# A lower bound from separate bonds, with squares for the couplings between them: 6 electrons in 5 orbitals of the molecule O=NCO with its N–C–O4–H7 dihedral at 0°

The molecule CH₃NO₂ (SMILES O=NCO, with its heavy atoms numbered from the left), with its N–C–O4–H7 dihedral at 0°. Bond lengths in Å: C–O4 1.38; O4–H7 0.98. We keep 6 electrons in 5 atom-centred combinations of RHF/6-31G orbitals, and freeze the other 26. They are 1 = sp(C→O4), 2 = sp(O4→C), 3 = sp(O4→H7), 4 = s(H7), 5 = p(O4). Only the Coulomb integrals (pp|qq) and the larger exchange integrals (pq|pq) are kept, and the mean field of the others is included in h.

H = Σ h_pq E_pq + ½ Σ (pq|rs) (E_pq E_rs − δ_qr E_ps), where E_pq = a†_p↑ a_q↑ + a†_p↓ a_q↓. It is defined by these rounded integrals, in units of 10 millihartree, with h_pq = h_qp and (pq|rs) = (qp|rs) = (rs|pq). Any others are zero.
h11 = −261, h22 = −427, h33 = −431, h44 = −251, h55 = −378, h12 = −50, h13 = −11, h14 = −11, h23 = −19, h24 = −5, h34 = −45
(11|11) = 77, (11|22) = 53, (11|33) = 42, (11|44) = 29, (11|55) = 42, (22|22) = 103, (22|33) = 83, (22|44) = 42, (22|55) = 77, (33|33) = 103, (33|44) = 54, (33|55) = 76, (44|44) = 80, (44|55) = 42, (55|55) = 76
(23|23) = 8, (25|25) = 7, (35|35) = 7

Proved bounds are rounded outwards, the gaps between them come from the printed numbers, and a number after “at most” is rounded up. Means, estimates and other approximate numbers below are rounded one at a time, so a list of them can miss its exact total in the last digit, and one that shows as zero may just be small. The bounds and gains that are used to compare choices come from unrounded coefficients, so a proof with rounded ones can differ from them. Choices that are combined are tuned again together, so their gains do not simply add.

The aim is to bound the lowest energy E of 6 electrons from below, while solving nothing larger than two orbitals. Write E12 for E_pq with p = 1 and q = 2, n1 = E11, T12 = E12 + E21, d1 = n1 (n1 − 1)/2 for double occupation, and |X|² = X†X.

An exchange integral K = (pq|pq) contributes −½ K n_p n_q − 2K S_p·S_q + K P_pq to H, where S_p is the spin in orbital p and P_pq = (E_pq² + E_qp²)/2 moves a pair. Between fragments, count its first term as part of the Coulomb repulsion.

## Choosing the fragments

Keep together pairs of orbitals that form bonds in the Hartree–Fock state, and give each fragment the number of electrons that it has there, rounded:
A: orbitals 1 and 2, joined by h12 = −50, with two electrons
B: orbitals 3 and 4, joined by h34 = −45, with two electrons
C: orbital 5, with two electrons
Solving each bond in the mean field of the rest gives occupations near m = (0.8, 1.2, 1.4, 0.6, 2). The potential that these put on each orbital from the other fragments is (160.2, 282.8, 273.4, 157.6, 248.5). Measure each fragment's excess of electrons Q, and each bond's dipole D, from them:
QA = n1 + n2 − 2, QB = n3 + n4 − 2, QC = n5 − 2
DA = (n1 − n2)/2 + 0.2, DB = (n3 − n4)/2 − 0.4

Then, with the mean field's double counting as the constant,
H = −720.92 + HA + HB + HC + W − 11 T13 − 11 T14 − 19 T23 − 5 T24 − 16 S2·S3 + 8 P23 − 14 S2·S5 + 7 P25 − 14 S3·S5 + 7 P35
HA = −100.8 n1 − 144.2 n2 + 77 d1 + 103 d2 + 53 n1 n2 − 50 T12
HB = −157.6 n3 − 93.4 n4 + 103 d3 + 80 d4 + 54 n3 n4 − 45 T34
HC = −129.5 n5 + 76 d5
W = 48 QA QB + 57.75 QA QC + 25 QA DB + 57.25 QB QC − 25 QB DA − 31.5 QC DA + 30.5 QC DB − 24 DA DB

## A trial state

Each bond's lowest singlet comes from a 3 × 3 matrix. With the electrons created in the order of their orbitals, up before down, the fragments' states are close to
φA = 30|20⟩ + 46|↑↓⟩ − 46|↓↑⟩ + 50|02⟩, with ⟨HA⟩ ≈ −278.33 and ⟨DA²⟩ ≈ 0.40
φB = 50|20⟩ + 38|↑↓⟩ − 38|↓↑⟩ + 20|02⟩, with ⟨HB⟩ ≈ −280.05 and ⟨DB²⟩ ≈ 0.37
φC = |2⟩, with ⟨HC⟩ ≈ −183.00
From the unrounded means, their product Φ has an energy of about −1462.31. Mixing in a little of what the couplings do to it, in amounts that are tuned numerically with the whole of H, gives
ψ = (1 + 0.1 DA DB + 0.03 E13 + 0.02 E14 + 0.04 E23 + 0.03 E24 + 0.05 E31 + 0.06 E32 + 0.01 E41 + 0.01 E42) Φ
and summing exactly over its determinants shows that E ≤ −1462.91.

## A first bound

Each T lies between −2 and 2, so the hops between fragments contribute at least −92. Each P_pq − 2 S_p·S_q is at least −1, as its two parts act on different occupations, so the exchange contributes at least −22. W has only cross terms, and since 2xy ≥ −x² − y², it becomes a sum of squares once enough of each Q² and D² is added. What is added is subtracted from that fragment's Hamiltonian. The amounts are tuned numerically. A Q² costs nothing so long as the fragment still prefers its own number of electrons, but a D² costs its mean value, so the tuning keeps those small.

Completing squares exactly, with the last Q eliminated, confirms that
W + 58.6 QA² + 57.1 QB² + 28.6 QC² + 16.7 DA² + 16.6 DB² ≥ 0.
Subtract from each fragment's Hamiltonian all the terms that were added for it to complete squares, and also μQ, with μ = −24, which changes nothing as the Q add up to zero. Its lowest levels with each number of electrons, rounded down, are then these.

| fragment | 0 | 1 | 2 | 3 | 4 |
| --- | --- | --- | --- | --- | --- |
| A | −283.07 | −263.21 | −285.31 | −261.23 | −285.07 |
| B | −279.06 | −265.11 | −286.48 | −264.03 | −286.06 |
| C | −162.40 | −182.10 | −183.00 | none | none |

Adding the lowest of each gives E ≥ −720.92 − 92 − 22 − 285.31 − 286.48 − 183 = −1589.71.

The lower bound is at most 126.80 below the upper bound. Evaluating each nonnegative part in ψ shows where that slack lies.

| part | slack |
| --- | --- |
| the bound on the hops | 91.51 |
| the bound on the exchange | 22.00 |
| the quadratic form | 12.30 |
| fragment A, above its lowest level | 0.50 |
| fragment B, above its lowest level | 0.48 |
| fragment C, above its lowest level | 0.00 |
| rounding of the total and of the rows above | 0.01 |

## What to improve

The couplings lower the energy from Φ to ψ by only about 0.60, as they act at second order, while this bound pays for them at first order. The cure is to use squares whose large part gives zero on Φ.

For the hops, it may help to use each bond's bonding and antibonding orbitals, which are nearly full and nearly empty unless the bond is stretched. Name them after the bond, with a star for antibonding. Before normalizing, simple ones are
A = (3, 4) and A* = (4, −3) on orbitals 1 and 2, with ⟨nA*⟩ ≈ 0.02 in φA
B = (4, 3) and B* = (3, −4) on orbitals 3 and 4, with ⟨nB*⟩ ≈ 0.02 in φB
Between the normalized orbitals, the hops are
−23.8 T(A, B) − 4.6 T(A, B*) − 1.4 T(A*, B) + 6.2 T(A*, B*)

With the best coefficients, better squares would gain this much (computed, not proved).

| better squares for | gain |
| --- | --- |
| the hops as they stand | 16.54 |
| the hops in terms of bonding and antibonding orbitals | 87.07 |
| the exchange | 19.27 |
| the dipoles | 12.29 |

Combined with the exchange and the dipoles, the two ways of treating the hops would gain about 35.19 and 118.84 in all, when tuned together. Treat the hops in terms of bonding and antibonding orbitals, the exchange and the dipoles.

Besides rounding, two things can make a proof fall short: its tuning leaves safety margins, and it doesn't split a coupling between two fragments if either unrounded part would be under a fifth of it.

## Squares for the hops that Pauli's principle blocks

A hop τ T between two nearly full orbitals p and q can hardly act. Summing over spin, |α a_p† − τ a_q†|²/α = τ T_pq + α (2 − n_p) + (τ²/α)(2 − n_q), in which both new terms nearly vanish on Φ. Between two nearly empty orbitals, use |α a_p + τ a_q|²/α in the same way. With α tuned, and rounding up,
−23.8 T(A, B) + 23.22(2 − nA) + 24.4(2 − nB) ≥ 0
6.2 T(A*, B*) + 6.51 nA* + 5.91 nB* ≥ 0

## Squares for the charge transfer

Let [Q > 0] and [Q < 0] project on too many and too few electrons in the fragment of orbital p. Removing an electron from p either starts from Q > 0 or ends at Q < 0, so, summing over spin,
|α a_p [Q > 0] + τ a_q|²/α + |α′ a_p† [Q < 0] − τ a_q†|²/α′ = τ T_pq + α n_p [Q > 0] + (τ²/α) n_q + α′ (2 − n_p) [Q < 0] + (τ²/α′)(2 − n_q).
The terms with α and α′ act only on ionized fragments, whose levels have room to come down. A hop's coefficient can be split into a part τ for each of its ends, to use the room in both fragments. With tuned values, and rounding up,
−4.6 T(A, B*) + 5.26 nA [QA > 0] + 4.03 nB* + 33(2 − nA) [QA < 0] + 0.65(2 − nB*) ≥ 0
−1.4 T(A*, B) + 1.4 nB [QB > 0] + 1.4 nA* + 17(2 − nB) [QB < 0] + 0.12(2 − nA*) ≥ 0

## Squares for the exchange

The spin S_p of one orbital in a bond turns the bond's singlet into its triplet. So does the anti-Hermitian spin current S_pq − S_qp, where S_pq = ½ a_p† σ a_q with σ the Pauli matrices. A combination Y of the two annihilates the singlet if, apart from its sign, the current's coefficient is the covalent amplitude divided by the sum of the ionic ones. Rounding that gives
Y2 = S2 + 0.58(S12 − S21)
Y3 = S3 − 0.54(S34 − S43)

The spin of a filled or empty orbital gives zero on Φ as it is, so there Y_p = S_p. For a spin S_r in another fragment, summing over components, |α Y_p + ½ τ S_r|²/α = τ S_p·S_r + α |Y_p|² + (τ²/4α) S_r², and α can grow until an excited level of p's fragment comes down to its ground state. With tuned values, and rounding up,
−4 S2·S3 + 5.9|Y2|² + 0.68 S3² ≥ 0
−12 S2·S3 + 18.4|Y3|² + 1.96 S2² ≥ 0
−14 S2·S5 + 5.86|Y2|² + 8.37 S5² ≥ 0
−14 S3·S5 + 5.9|Y3|² + 8.31 S5² ≥ 0

Removing a pair from orbital p, with b_p = a_p↓ a_p↑, either starts from Q > 0 in its fragment or ends at Q < −1. With brackets for the projectors on these, and e_p = 1 − n_p + d_p for an empty orbital, the squares |α b_p [Q > 0] + τ b_q|²/α + |α′ b_p† [Q < −1] + τ b_q†|²/α′ give, after rounding up,
4 P23 + 13 d2 [QA > 0] + 1.24 d3 + 36 e2 [QA < −1] + 0.45 e3 ≥ 0
4 P23 + 10 d3 [QB > 0] + 1.6 d2 + 47 e3 [QB < −1] + 0.35 e2 ≥ 0
7 P25 + 15.2 e5 [QC < −1] + 3.23 e2 ≥ 0
7 P35 + 8.55 e5 [QC < −1] + 5.74 e3 ≥ 0

## Squares for the dispersion

Give half of each product of two dipoles to each of its bonds. The terms of W with a dipole are then Σ D V, where the fields are
VA = −25 QB − 31.5 QC − 12 DB
VB = 25 QA + 30.5 QC − 12 DA
D doesn't vanish on a bond's state φ, but the anti-Hermitian current E_pq − E_qp excites φ in nearly the same way. So R = D + y (E_pq − E_qp) nearly annihilates it, when y minimizes the length of Rφ:
RA = DA − 0.42(E12 − E21), with ⟨|RA|²⟩ ≈ 0.001 in φA
RB = DB − 0.4(E34 − E43), with ⟨|RB|²⟩ ≈ 0.005 in φB
The current drops out of the cross term of the square w |R + V/2w|² = w |R|² + D V + V²/4w, because it commutes with V. That replaces D V by −V²/4w, a polarization energy, and subtracts w |R|² from the bond's Hamiltonian. So w can grow until that brings one of the bond's other levels down to φ. Tuning all the coefficients together gives w = 41.1 for A and w = 29.8 for B. What is left of W is its terms with two Q, which we call W′.

## The improved bound

Completing squares exactly, with the last Q eliminated, confirms that
W′ − VA²/164.4 − VB²/119.2 + 30.4 QA² + 33.7 QB² + 38.3 QC² + 2.7 DA² + 2.1 DB² ≥ 0.
Subtract from each fragment's Hamiltonian all the terms that were added for it to complete squares, and also μQ, with μ = −2, which changes nothing as the Q add up to zero. Its lowest levels with each number of electrons, rounded down, are then these.

| fragment | 0 | 1 | 2 | 3 | 4 |
| --- | --- | --- | --- | --- | --- |
| A | −279.62 | −281.19 | −282.49 | −282.03 | −258.30 |
| B | −281.20 | −283.42 | −284.65 | −284.14 | −272.83 |
| C | −180.95 | −182.31 | −183.00 | none | none |

Adding the lowest of each gives E ≥ −720.92 − 282.49 − 284.65 − 183 = −1471.06.

The lower bound is at most 8.15 below the upper bound. Evaluating each nonnegative part in ψ shows where that slack lies.

| part | slack |
| --- | --- |
| the squares for T(A, B) | 0.91 |
| the squares for T(A, B*) | 0.85 |
| the squares for T(A*, B) | 0.29 |
| the squares for T(A*, B*) | 0.25 |
| the squares for S2·S3 | 1.08 |
| the squares for P23 | 1.16 |
| the squares for S2·S5 | 0.00 |
| the squares for P25 | 0.38 |
| the squares for S3·S5 | 0.00 |
| the squares for P35 | 0.40 |
| the square with RA | 0.13 |
| the square with RB | 0.35 |
| the quadratic form | 1.07 |
| fragment A, above its lowest level | 0.60 |
| fragment B, above its lowest level | 0.66 |
| fragment C, above its lowest level | 0.00 |
| rounding of the total and of the rows above | 0.02 |

## Result

So −1471.06 ≤ E ≤ −1462.91 is proved for this Hamiltonian. The window is 8.15 wide (about 82 millihartree). Diagonalizing in floating point gives E ≈ −1463.10, which isn't part of the proof.

# The same method for 6 electrons in 5 orbitals of the molecule O=NCO with its N–C–O4–H7 dihedral at 90°

The molecule CH₃NO₂ (SMILES O=NCO, with its heavy atoms numbered from the left), turned about its C–O4 bond so that the dihedral N–C–O4–H7 is 90° (from 0°). Bond lengths in Å: C–O4 1.38; O4–H7 0.98. We keep 6 electrons in 5 atom-centred combinations of RHF/6-31G orbitals, and freeze the other 26. They are 1 = sp(C→O4), 2 = sp(O4→C), 3 = sp(O4→H7), 4 = s(H7), 5 = p(O4). Only the Coulomb integrals (pp|qq) and the larger exchange integrals (pq|pq) are kept, and the mean field of the others is included in h. Off-diagonal elements of h that are smaller than 20 millihartree are dropped.

H = Σ h_pq E_pq + ½ Σ (pq|rs) (E_pq E_rs − δ_qr E_ps), where E_pq = a†_p↑ a_q↑ + a†_p↓ a_q↓. It is defined by these rounded integrals, in units of 10 millihartree, with h_pq = h_qp and (pq|rs) = (qp|rs) = (rs|pq). Any others are zero.
h11 = −260, h22 = −427, h33 = −431, h44 = −254, h55 = −378, h12 = −50, h13 = −10, h14 = −11, h23 = −18, h24 = −6, h34 = −44
(11|11) = 77, (11|22) = 53, (11|33) = 42, (11|44) = 29, (11|55) = 42, (22|22) = 104, (22|33) = 83, (22|44) = 42, (22|55) = 77, (33|33) = 104, (33|44) = 54, (33|55) = 76, (44|44) = 80, (44|55) = 42, (55|55) = 75
(23|23) = 8, (25|25) = 7, (35|35) = 7

The aim is to bound the lowest energy E of 6 electrons from below, while solving nothing larger than two orbitals.

## Choosing the fragments

Keep together pairs of orbitals that form bonds in the Hartree–Fock state, and give each fragment the number of electrons that it has there, rounded:
A: orbitals 1 and 2, joined by h12 = −50, with two electrons
B: orbitals 3 and 4, joined by h34 = −44, with two electrons
C: orbital 5, with two electrons
Solving each bond in the mean field of the rest gives occupations near m = (0.8, 1.2, 1.3, 0.7, 2). The potential that these put on each orbital from the other fragments is (158.9, 279.1, 273.4, 157.6, 245.45). Measure each fragment's excess of electrons Q, and each bond's dipole D, from them:
QA = n1 + n2 − 2, QB = n3 + n4 − 2, QC = n5 − 2
DA = (n1 − n2)/2 + 0.2, DB = (n3 − n4)/2 − 0.3

Then, with the mean field's double counting as the constant,
H = −709.34 + HA + HB + HC + W − 10 T13 − 11 T14 − 18 T23 − 6 T24 − 16 S2·S3 + 8 P23 − 14 S2·S5 + 7 P25 − 14 S3·S5 + 7 P35
HA = −101.1 n1 − 147.9 n2 + 77 d1 + 104 d2 + 53 n1 n2 − 50 T12
HB = −157.6 n3 − 96.4 n4 + 104 d3 + 80 d4 + 54 n3 n4 − 44 T34
HC = −132.55 n5 + 75 d5
W = 48 QA QB + 57.75 QA QC + 25 QA DB + 57.25 QB QC − 25 QB DA − 31.5 QC DA + 30.5 QC DB − 24 DA DB

## A trial state

Each bond's lowest singlet comes from a 3 × 3 matrix. With the electrons created in the order of their orbitals, up before down, the fragments' states are close to
φA = 29|20⟩ + 46|↑↓⟩ − 46|↓↑⟩ + 50|02⟩, with ⟨HA⟩ ≈ −282.72 and ⟨DA²⟩ ≈ 0.39
φB = 50|20⟩ + 39|↑↓⟩ − 39|↓↑⟩ + 21|02⟩, with ⟨HB⟩ ≈ −279.71 and ⟨DB²⟩ ≈ 0.38
φC = |2⟩, with ⟨HC⟩ ≈ −190.10
From the unrounded means, their product Φ has an energy of about −1461.85. Mixing in a little of what the couplings do to it, in amounts that are tuned numerically with the whole of H, gives
ψ = (1 + 0.1 DA DB + 0.03 E13 + 0.02 E14 + 0.04 E23 + 0.03 E24 + 0.04 E31 + 0.05 E32 + 0.02 E41 + 0.02 E42) Φ
and summing exactly over its determinants shows that E ≤ −1462.34.

## A first bound

Each T lies between −2 and 2, so the hops between fragments contribute at least −90. Each P_pq − 2 S_p·S_q is at least −1, as its two parts act on different occupations, so the exchange contributes at least −22.

Completing squares exactly, with the last Q eliminated, confirms that
W + 58.8 QA² + 56.9 QB² + 30.9 QC² + 16.6 DA² + 16.8 DB² ≥ 0.
Subtract from each fragment's Hamiltonian all the terms that were added for it to complete squares, and also μQ, with μ = −26, which changes nothing as the Q add up to zero. Its lowest levels with each number of electrons, rounded down, are then these.

| fragment | 0 | 1 | 2 | 3 | 4 |
| --- | --- | --- | --- | --- | --- |
| A | −287.87 | −268.00 | −289.61 | −265.05 | −288.87 |
| B | −281.12 | −266.50 | −286.21 | −263.66 | −285.12 |
| C | −175.60 | −189.45 | −190.10 | none | none |

Adding the lowest of each gives E ≥ −709.34 − 90 − 22 − 289.61 − 286.21 − 190.1 = −1587.26.

The lower bound is at most 124.92 below the upper bound.

| part | slack |
| --- | --- |
| the bound on the hops | 89.81 |
| the bound on the exchange | 22.00 |
| the quadratic form | 12.21 |
| fragment A, above its lowest level | 0.53 |
| fragment B, above its lowest level | 0.37 |
| fragment C, above its lowest level | 0.00 |

## What to improve

The couplings lower the energy from Φ to ψ by only about 0.49, as they act at second order, while this bound pays for them at first order.

For the hops, it may help to use each bond's bonding and antibonding orbitals, which are nearly full and nearly empty unless the bond is stretched. Before normalizing, simple ones are
A = (3, 4) and A* = (4, −3) on orbitals 1 and 2, with ⟨nA*⟩ ≈ 0.02 in φA
B = (4, 3) and B* = (3, −4) on orbitals 3 and 4, with ⟨nB*⟩ ≈ 0.02 in φB
Between the normalized orbitals, the hops are
−23.16 T(A, B) − 3.12 T(A, B*) − 0.88 T(A*, B) + 5.84 T(A*, B*)

With the best coefficients, better squares would gain this much (computed, not proved).

| better squares for | gain |
| --- | --- |
| the hops as they stand | 18.32 |
| the hops in terms of bonding and antibonding orbitals | 86.44 |
| the exchange | 19.32 |
| the dipoles | 11.93 |

Combined with the exchange and the dipoles, the two ways of treating the hops would gain about 41.17 and 118.54 in all, when tuned together. Treat the hops in terms of bonding and antibonding orbitals, the exchange and the dipoles.

## Squares for the hops that Pauli's principle blocks

With α tuned, and rounding up,
−23.16 T(A, B) + 24.3(2 − nA) + 22.08(2 − nB) ≥ 0
5.84 T(A*, B*) + 6.48 nA* + 5.27 nB* ≥ 0

## Squares for the charge transfer

With tuned values, and rounding up,
−3.12 T(A, B*) + 4.26 nA [QA > 0] + 2.29 nB* + 30(2 − nA) [QA < 0] + 0.33(2 − nB*) ≥ 0
−0.88 T(A*, B) + 0.96 nB [QB > 0] + 0.81 nA* + 12(2 − nB) [QB < 0] + 0.07(2 − nA*) ≥ 0

## Squares for the exchange

The spin S_p of one orbital in a bond turns the bond's singlet into its triplet. So does the anti-Hermitian spin current S_pq − S_qp, where S_pq = ½ a_p† σ a_q with σ the Pauli matrices. A combination Y of the two annihilates the singlet if, apart from its sign, the current's coefficient is the covalent amplitude divided by the sum of the ionic ones. Rounding that gives
Y2 = S2 + 0.58(S12 − S21)
Y3 = S3 − 0.55(S34 − S43)

With tuned values, and rounding up,
−4 S2·S3 + 7.4|Y2|² + 0.55 S3² ≥ 0
−12 S2·S3 + 24|Y3|² + 1.5 S2² ≥ 0
−14 S2·S5 + 5.05|Y2|² + 9.71 S5² ≥ 0
−14 S3·S5 + 5.37|Y3|² + 9.14 S5² ≥ 0

Removing a pair from orbital p, with b_p = a_p↓ a_p↑, either starts from Q > 0 in its fragment or ends at Q < −1. With brackets for the projectors on these, and e_p = 1 − n_p + d_p for an empty orbital, the squares |α b_p [Q > 0] + τ b_q|²/α + |α′ b_p† [Q < −1] + τ b_q†|²/α′ give
4 P23 + 18 d2 [QA > 0] + 0.89 d3 + 38 e2 [QA < −1] + 0.43 e3 ≥ 0
4 P23 + 14 d3 [QB > 0] + 1.15 d2 + 56 e3 [QB < −1] + 0.29 e2 ≥ 0
7 P25 + 15.8 e5 [QC < −1] + 3.11 e2 ≥ 0
7 P35 + 9.37 e5 [QC < −1] + 5.23 e3 ≥ 0

## Squares for the dispersion

The terms of W with a dipole are then Σ D V, where the fields are
VA = −25 QB − 31.5 QC − 12 DB
VB = 25 QA + 30.5 QC − 12 DA
D doesn't vanish on a bond's state φ, but the anti-Hermitian current E_pq − E_qp excites φ in nearly the same way. So R = D + y (E_pq − E_qp) nearly annihilates it, when y minimizes the length of Rφ:
RA = DA − 0.41(E12 − E21), with ⟨|RA|²⟩ ≈ 0.002 in φA
RB = DB − 0.4(E34 − E43), with ⟨|RB|²⟩ ≈ 0.005 in φB
Tuning all the coefficients together gives w = 43.8 for A and w = 30.1 for B.

## The improved bound

Completing squares exactly, with the last Q eliminated, confirms that
W′ − VA²/175.2 − VB²/120.4 + 30.8 QA² + 34.8 QB² + 38.7 QC² + 2.4 DA² + 1.7 DB² ≥ 0.
Subtract from each fragment's Hamiltonian all the terms that were added for it to complete squares, and also μQ, with μ = −4, which changes nothing as the Q add up to zero. Its lowest levels with each number of electrons, rounded down, are then these.

| fragment | 0 | 1 | 2 | 3 | 4 |
| --- | --- | --- | --- | --- | --- |
| A | −283.19 | −284.87 | −286.14 | −285.62 | −264.30 |
| B | −280.55 | −281.21 | −283.20 | −283.12 | −274.00 |
| C | −187.97 | −189.39 | −190.10 | none | none |

Adding the lowest of each gives E ≥ −709.34 − 286.14 − 283.2 − 190.1 = −1468.78.

The lower bound is at most 6.44 below the upper bound.

| part | slack |
| --- | --- |
| the squares for T(A, B) | 0.79 |
| the squares for T(A, B*) | 0.54 |
| the squares for T(A*, B) | 0.17 |
| the squares for T(A*, B*) | 0.23 |
| the squares for S2·S3 | 0.85 |
| the squares for P23 | 0.82 |
| the squares for S2·S5 | 0.00 |
| the squares for P25 | 0.35 |
| the squares for S3·S5 | 0.00 |
| the squares for P35 | 0.39 |
| the square with RA | 0.15 |
| the square with RB | 0.34 |
| the quadratic form | 0.81 |
| fragment A, above its lowest level | 0.34 |
| fragment B, above its lowest level | 0.65 |
| fragment C, above its lowest level | 0.00 |
| rounding of the total and of the rows above | 0.01 |

## Result

So −1468.78 ≤ E ≤ −1462.34 is proved for this Hamiltonian. The window is 6.44 wide (about 64 millihartree). Diagonalizing in floating point gives E ≈ −1462.54, which isn't part of the proof.